Where the heavier nuclei go in LiH₆⁸⁺ as a piece of the simple cubic lattice

Sites 1–7 are fixed at (0,0,0), (0,1,0), (1,0,0), (1,1,0), (1,1,1), (1,2,1) and (2,1,1), in units of 1.1. Arrangement I has Li on 1; II has Li on 2; III has Li on 4; IV has Li on 5; V has Li on 6. The other sites hold protons. An electron in ℝ³ has H = −½Δ − Σ Zᵢ/rᵢ in atomic units, Zᵢ being the 7 charges and rᵢ its distances to them. How do I, II, III, IV and V rank by the ground energy E, and by E + U with the nuclear repulsion U?

Bounds are rounded outwards (lower ones down, upper ones up). Differences and the percentage come from the printed bounds.

First, each one's point group, its repulsion, and the upper bound from an atomic orbital exp(−Zᵢrᵢ) on the best site:
I (Cs): U = 11/1.1 + 9/√2.42 + 5/√3.63 + 2/√6.05 + 6/√7.26 is in [21.44966, 21.44967]. Site 1 feels the potential 2/1.1 + 1/1.56 + 1/1.91 + 2/2.69 ≈ 3.73, and gives E ≤ −8.21.
II (C₁): U = 11/1.1 + 11/√2.42 + 5/√3.63 + 4/√6.05 + 2/√7.26 is in [22.06388, 22.06389]. Site 2 feels the potential 2/1.1 + 2/1.56 + 1/1.91 + 1/2.46 ≈ 4.03, and gives E ≤ −8.52.
III (Cs): U = 13/1.1 + 13/√2.42 + 3/√3.63 + 2/√6.05 + 2/√7.26 is in [23.30487, 23.30488]. Site 4 feels the potential 3/1.1 + 3/1.56 ≈ 4.65, and gives E ≤ −9.13.
IV (Cs): U = 13/1.1 + 11/√2.42 + 5/√3.63 + 2/√6.05 + 2/√7.26 is in [23.06895, 23.06896]. Site 5 feels the potential 3/1.1 + 2/1.56 + 1/1.91 ≈ 4.53, and gives E ≤ −9.02.
V (C₁): U = 9/1.1 + 11/√2.42 + 5/√3.63 + 4/√6.05 + 4/√7.26 is in [20.98797, 20.98798]. Site 6 feels the potential 1/1.1 + 2/1.56 + 1/1.91 + 1/2.46 + 1/2.69 ≈ 3.49, and gives E ≤ −7.99.

By Lieb's monotonicity theorem, E can't fall if none of the 21 distances shrinks. No matching of equal nuclei does that for any two of I, II, III, IV and V.

Write E = −k²/2. Relative to −½Δ + k²/2, each k/rᵢ has the eigenvalue 1/n on the nth shell of Sturmians (hydrogen orbitals with exponent k) about its site. Raising these to 1/(N+1) past shell N can only strengthen the attraction, and dropping them only weaken it, so finite matrices enclose E (Birman–Schwinger). The table has these enclosures, and how many of the 10 pairs they order.
N | I | II | III | IV | V | by E | by E+U | time
2 | [−12.6, −5.5] | [−12.6, −5.6] | [−12.6, −5.9] | [−12.6, −5.8] | [−12.6, −5.2] | 0 | 0 | 0.2 s
4 | [−9.43, −7.14] | [−9.50, −7.55] | [−9.79, −8.27] | [−9.74, −8.10] | [−9.24, −6.94] | 0 | 0 | 0.3 s
6 | [−8.72, −7.79] | [−8.93, −8.23] | [−9.41, −8.95] | [−9.30, −8.79] | [−8.50, −7.61] | 5 | 5 | 1.0 s
8 | [−8.52, −8.10] | [−8.78, −8.46] | [−9.31, −9.09] | [−9.19, −8.95] | [−8.30, −7.88] | 7 | 7 | 4.8 s

N = 8 leaves open I/II, I/V, III/IV in E, and I/II, I/V, III/IV in E + U. The ground state is invariant under its point group, and the same shells give a floor ρ under the second invariant level. So an invariant Gaussian trial function with variance σ² has Temple's E ≥ ⟨H⟩ − σ²/(ρ − ⟨H⟩).
I: 472 functions (32 s) give E ≤ ⟨H⟩ ≤ −8.354158 and σ² ≤ 0.000478; with ρ = −6.28, E(I) ≥ −8.354158 − 0.000478/2.074158 ≥ −8.35439.
II: 791 functions (44 s) give E ≤ ⟨H⟩ ≤ −8.651311 and σ² ≤ 0.000431; with ρ = −6.26, E(II) ≥ −8.651311 − 0.000431/2.391311 ≥ −8.65150.
III: 472 functions (30 s) give E ≤ ⟨H⟩ ≤ −9.223241 and σ² ≤ 0.000491; with ρ = −5.92, E(III) ≥ −9.223241 − 0.000491/3.303241 ≥ −9.22339.
IV: 472 functions (31 s) give E ≤ ⟨H⟩ ≤ −9.096586 and σ² ≤ 0.000482; with ρ = −6.21, E(IV) ≥ −9.096586 − 0.000482/2.886586 ≥ −9.09676.
V: 791 functions (48 s) give E ≤ ⟨H⟩ ≤ −8.126883 and σ² ≤ 0.000409; with ρ = −6.29, E(V) ≥ −8.126883 − 0.000409/1.836883 ≥ −8.12711.

With the best bounds above, the differences in E are IV − III in [0.12648, 0.12681], II − IV in [0.44508, 0.44545], I − II in [0.29692, 0.29735] and V − I in [0.22704, 0.22751]. So III < IV < II < I < V. The widest enclosure is 0.021% of the least difference between III and V, 1.096131. The differences in E + U are I − V in [0.23417, 0.23466], II − I in [0.31686, 0.31731], IV − II in [0.55961, 0.56000] and III − IV in [0.10910, 0.10945]. So V < I < II < IV < III.